13 repelling beads joined by 12 springs into a star with arms of 1, 2, 2, 2, 2 and 3 springs

Classical beads a to m move in three dimensions. Each of the springs ab, bc, cd, ce, cg, ci, ck, ef, gh, ij, kl, lm has the energy r²/2, and each of the 78 pairs of beads adds 1/r, r being their distance. Springs can cross. Enclose the lowest energy E₀.

Bounds are rounded outwards (lower ones down, upper ones up), the best c down, and energies in other dimensions up. Unless stated otherwise, gaps come from the printed bounds.

For any w > 0, 1/r ≥ m(w) − wr²/2 with m = (3/2)w^(1/3), and equality at w = 1/r³. Giving each pair a weight w leaves Σ m(w) plus a quadratic form in the positions, with the matrix Ω = L − L(w), where L is the springs' graph Laplacian and L(w) that of the weights. So Ω ⪰ 0 proves E₀ ≥ Σ m(w).

Equal weights. The degrees are 1, 2, 6, 1, 2, 1, 2, 1, 2, 1, 2, 2, 1, and det(λ − L) = λ(λ² − 3λ + 1)³(λ⁶ − 15λ⁵ + 78λ⁴ − 183λ³ + 202λ² − 95λ + 13). Its lowest nonzero root, 0.2235, must cover the eigenvalue 13w of L(w), so w = 0.01719 (rounded down) and E₀ ≥ 30.19.

Paths. There are 12, 21, 26, 15, 4 pairs at graph distances D = 1, 2, 3, 4, 5. Try w = c/D³. By Cauchy–Schwarz a pair's r² is at most D times the sum of r² along a shortest path, so it loads each spring there by c/D², shared equally among such paths. The loads, divided by c, are
ck: 1 + 6/4 + 10/9 + 9/16 + 4/25 = 4.3336
bc ce cg ci: 1 + 6/4 + 9/9 + 5/16 + 1/25 = 3.8525
kl: 1 + 2/4 + 6/9 + 9/16 + 4/25 = 2.8892
cd: 1 + 5/4 + 5/9 + 1/16 = 2.8681
ab ef gh ij: 1 + 1/4 + 5/9 + 4/16 + 1/25 = 2.0956
lm: 1 + 1/4 + 1/9 + 5/16 + 4/25 = 1.8336
Loads up to 1 keep Ω ⪰ 0, so c ≈ 0.2308. The unrounded c gives m ≈ 0.9200, 0.4600, 0.3067, 0.2300, 0.1840 and E₀ ≥ 32.86. Testing Ω directly allows c = 0.3512, for 37.79.

Free weights. E is convex in the Gram matrix of the beads, so its minimum in 12 dimensions is easy to find, and its unrounded distances give the best w, here rounded down.
pairs | D | r | w | m | r in 3D
ab ef gh ij | 1 | 1.248 | 0.514 | 1.2016 | 1.25–1.26
bc ce cg ci | 1 | 1.714 | 0.198 | 0.8743 | 1.70–1.75
cd | 1 | 1.371 | 0.388 | 1.0940 | 1.34
ck | 1 | 1.852 | 0.157 | 0.8092 | 1.88
kl | 1 | 1.453 | 0.325 | 1.0313 | 1.46
lm | 1 | 1.184 | 0.601 | 1.2659 | 1.19
ac cf ch cj | 2 | 2.962 | 0.0384 | 0.5061 | 2.95–3.01
bd de dg di | 2 | 2.336 | 0.0784 | 0.6420 | 2.09–3.04
be bg bi eg ei gi | 2 | 2.660 | 0.0531 | 0.5638 | 2.39–3.45
bk ek gk ik | 2 | 2.837 | 0.0437 | 0.5283 | 2.61–3.61
cl | 2 | 3.305 | 0.0277 | 0.4539 | 3.34
dk | 2 | 2.416 | 0.0709 | 0.6208 | 2.16
km | 2 | 2.637 | 0.0545 | 0.5687 | 2.65
ad df dh dj | 3 | 3.419 | 0.025 | 0.4386 | 3.15–4.29
ae ag ai bf bh bj eh ej fg fi gj hi | 3 | 3.711 | 0.0195 | 0.4037 | 3.36–4.70
ak fk hk jk | 3 | 3.897 | 0.0169 | 0.3849 | 3.60–4.85
bl el gl il | 3 | 4.108 | 0.0144 | 0.3649 | 3.82–5.06
cm | 3 | 4.489 | 0.011 | 0.3336 | 4.53
dl | 3 | 3.697 | 0.0197 | 0.4051 | 3.42
af ah aj fh fj hj | 4 | 4.593 | 0.0103 | 0.3264 | 4.10–5.94
al fl hl jl | 4 | 5.004 | 0.00798 | 0.2997 | 4.58–6.30
bm em gm im | 4 | 5.215 | 0.00704 | 0.2875 | 4.91–6.24
dm | 4 | 4.812 | 0.00897 | 0.3117 | 4.53
am fm hm jm | 5 | 6.017 | 0.00459 | 0.2493 | 5.54–7.47
Ω has the diagonal 0.304, 0.927, 4.471, 0.099, 0.927, 0.304, 0.927, 0.304, 0.927, 0.304, 1.15, 0.937, 0.278, and exact elimination finds only the positive pivots 0.304, 0.149, 0.785, 0.002, 0.682, 0.001, 0.628, 0.001, 0.531, 0.001, 0.169, 0.008. So E₀ ≥ 40.18. Weights of 14 digits (0.01 s) give 40.21, and with the best of 150 descents in 3D,
40.21 ≤ E₀ ≤ 40.63.

Relative to the upper bound, the gap is 26% with equal weights, 19% with paths, 7.0% with the best c and 1.0% with free weights. The relaxed optimum spans 5 dimensions (numerically), with Σx² = 36.6, 14.1, 14.1, 14.1, 2.65 along its principal axes. The trial has Σx² = 45.6, 23.6, 13.7. Of the gap, from unrounded values, 0.2% is the quadratic form Ω, and the tangents lose 99.8%, led by the rows of ae (16.8%), bd (16.0%) and be (14.6%). The best energies found in 1D (56.10) and in 2D (41.74) obey the same bound.